Error bounds on the C–S midpoint density in carbonyl sulfide

Carbonyl sulfide, OCS, is linear, in the order O–C–S along z. It has O–C = 1.16 Å and C–S = 1.57 Å. Ĥ is the Coulomb Hamiltonian of 16 electrons (14 more are frozen) in 11 orbitals: 6σ² 7σ² 8σ² 2π⁴ 9σ² 3π⁴ of Hartree–Fock (RHF) in cc-pVDZ, and the lowest 3 of the 4 virtual combinations closest to the STO-3G space. Its rounded integrals define a finite-basis problem, not the continuum one. Energies are in mEh, with totals counted from E(RHF) = −510.290 Eh. The Fock levels are 6σ −1510 (66% on O), 7σ −1090 (56% on S), 8σ −780 (82% on O), 2π −657 (60% on O), 9σ −632 (73% on S), 3π −417 (78% on S), 4π 207 (60% on C) and 10σ 384 (51% on S). Percentages are uncertified weights of orbitals on atoms and, below, of vectors in excitations i → a of the RHF determinant (only the largest are listed).

ψ is the lowest of 2377 ¹A₁ states (in C₂v), and A is the C–S midpoint density, the density of all electrons halfway between those nuclei (in a₀⁻³). Operators are projected on these states. Enclose ⟨A⟩ in ψ from the means E, a and standard deviations σ, Δ of Ĥ, A in trial states φ: configuration interaction truncated by excitation rank. A sharp floor under the second level may be used. Bounds are rounded outwards. Widths are taken from the printed bounds; other table entries, intermediate steps and diagnostics use unrounded values.

As an exception, ratios quoted in the text come from the printed numbers. Bounds on sin θ are rounded up, and the worst-case cos θ down.

The one-electron matrix of A has the rounded eigenvalues 0 (×10), 0.1364, and the frozen electrons add 0.0017. Filling the unrounded ones from either end with 8 pairs gives A₋ = 0.001 ≤ A ≤ A₊ = 0.275. Shell by shell, RHF gives 0.00175 (frozen electrons) + 2×0.00051 (6σ) + 2×0.08642 (7σ) + 2×0.00032 (8σ) + 2×0.03363 (9σ) ≈ 0.2435. The determinant's Δ² = 2×0.0366² (7σ → 10σ) + 2×0.0228² (9σ → 10σ) + … ≈ 0.0612², and its σ² = 411² is 35% 2π² → 4π², 15% 3π² → 4π² and 11% 9σ 3π → 4π 10σ. The second ¹A₁ level (86% 3π → 4π), rounded down, is β = 172. A verified Cholesky factorization of Ĥ − β plus a rank-one term proves that only ψ lies below it (this step needs the whole matrix, and is not timed below).

Write ψ = φ cos θ + χ sin θ, with χ ⊥ φ. Any admixture of levels above β adds to the spread of φ's energy, so (Temple, Eckart) tan θ ≤ σ/(β − E), which for CISD is 173.2/(172 + 98.6): at worst, sin θ = 0.540 and cos θ = 0.8416. If B ⪰ 0 has mean b in φ, Cauchy–Schwarz gives ⟨B⟩ ≥ ⟨ψ|B|φ⟩²/b ≥ (b cos θ − Δ sin θ)²/b for a positive bracket (Weinhold). Here a = 0.2441 and Δ = 0.05904. For B = A − 0.001 the bracket is 0.2431×0.8416 − 0.05904×0.540 = 0.1727, so ⟨A⟩ ≥ 0.001 + 0.1727²/0.2431 ≈ 0.123. For B = 0.275 − A the bracket is 0.0309×0.8416 − 0.05904×0.540 = −0.0059, which adds nothing to A₊.

The same steps for each trial state, with the milliseconds taken to find it, give:
φ | dimension | ms | E | σ | a | Δ | sin θ ≤ | lower | upper
RHF | 1 | <0.1 | 0.0 | 411 | 0.2435 | 0.0612 | 0.923 | 0.006 | A₊
CISD | 97 | 0.5 | −98.6 | 173 | 0.2441 | 0.0590 | 0.540 | 0.123 | A₊
CISDT | 449 | 7 | −107.0 | 96.3 | 0.2445 | 0.0587 | 0.327 | 0.183 | 0.272
CISDTQ | 1281 | 150 | −110.1 | 34.8 | 0.2445 | 0.0586 | 0.123 | 0.226 | 0.258
CISDTQ5 | 2049 | 620 | −110.4 | 9.61 | 0.2445 | 0.0586 | 0.0341 | 0.2402 | 0.2484

Every interval contains the RHF value, 0.243505, so the direction of the correlation shift is not decided. The width at CISDTQ5 is 8.7 times 0.000946, the distance from RHF's 0.243505 to the uncertified true 0.244451.

Diagonalization (uncertified) gives E₀ = −110.44 and ⟨A⟩ = 0.24445, and locates the slack. For some of the trial states, the table compares the bound on sin θ that an exact E₀ would allow with the true value, and then shows what the error χ is made of and how much it changes ⟨A⟩:
φ | E − E₀ | Eckart's √((E − E₀)/(β − E₀)) | true sin θ | χ | unsigned cosine of χ and (A − a)φ | linear term, sin 2θ ⟨χ, Aφ⟩ | ⟨A⟩ − a
CISD | 12 | 0.21 | 0.083 | 62% triples | 0.050 | 0.00048 | 0.00037
CISDT | 3.5 | 0.12 | 0.038 | 86% quadruples | 0.0077 | 3.5×10⁻⁵ | −5.4×10⁻⁵
CISDTQ | 0.32 | 0.034 | 0.010 | 85% 5-fold excitations | 0.0059 | 7.0×10⁻⁶ | −1.7×10⁻⁷
CISDTQ5 | 0.023 | 0.0091 | 0.0025 | 97% 6-fold excitations | 0.00059 | −1.7×10⁻⁷ | −8.5×10⁻⁷

At CISDT, the bound on sin θ is 8.6 times the truth: it allows for an error only 282 above E₀, while the root-mean-square excitation is 2510. For CISDT, (A − a)φ is 88% singles and χ mainly quadruples, and taking the two as parallel overstates the linear term 130-fold.

With CISDTQ5's sin θ ≤ 0.0341, other observables are bounded too:
observable | range | RHF | a | Δ | lower | upper
spatial extent, Σr² over the 16 active electrons, about the centre of nuclear charge (in a₀²) | [96.3, 155.9] | 139.7 | 138.74 | 6.54 | 138.25 | 139.21
dipole moment μ_z, Σqz over all charges q, about the centre of nuclear charge (in D) | [−43.7, 41.8] | 0.5 | 0.5 | 7.16 | −0.1 | 1.1

Varying O–C, with new orbitals, CISDTQ5 gives:
O–C | β − E | σ | sin θ ≤ | range | a | Δ | lower | upper
1.00 Å | 347 | 7.20 | 0.0208 | [0.001, 0.271] | 0.2427 | 0.0563 | 0.2402 | 0.2451
1.16 Å | 282 | 9.61 | 0.0341 | [0.001, 0.275] | 0.2445 | 0.0586 | 0.2402 | 0.2484
1.40 Å | 218 | 15.1 | 0.0692 | [0.001, 0.28] | 0.247 | 0.0611 | 0.237 | 0.256
1.60 Å | 179 | 15.8 | 0.0877 | [0.001, 0.279] | 0.251 | 0.0576 | 0.238 | 0.260
1.90 Å | 126 | 12.2 | 0.0962 | [0.001, 0.276] | 0.259 | 0.0453 | 0.247 | 0.267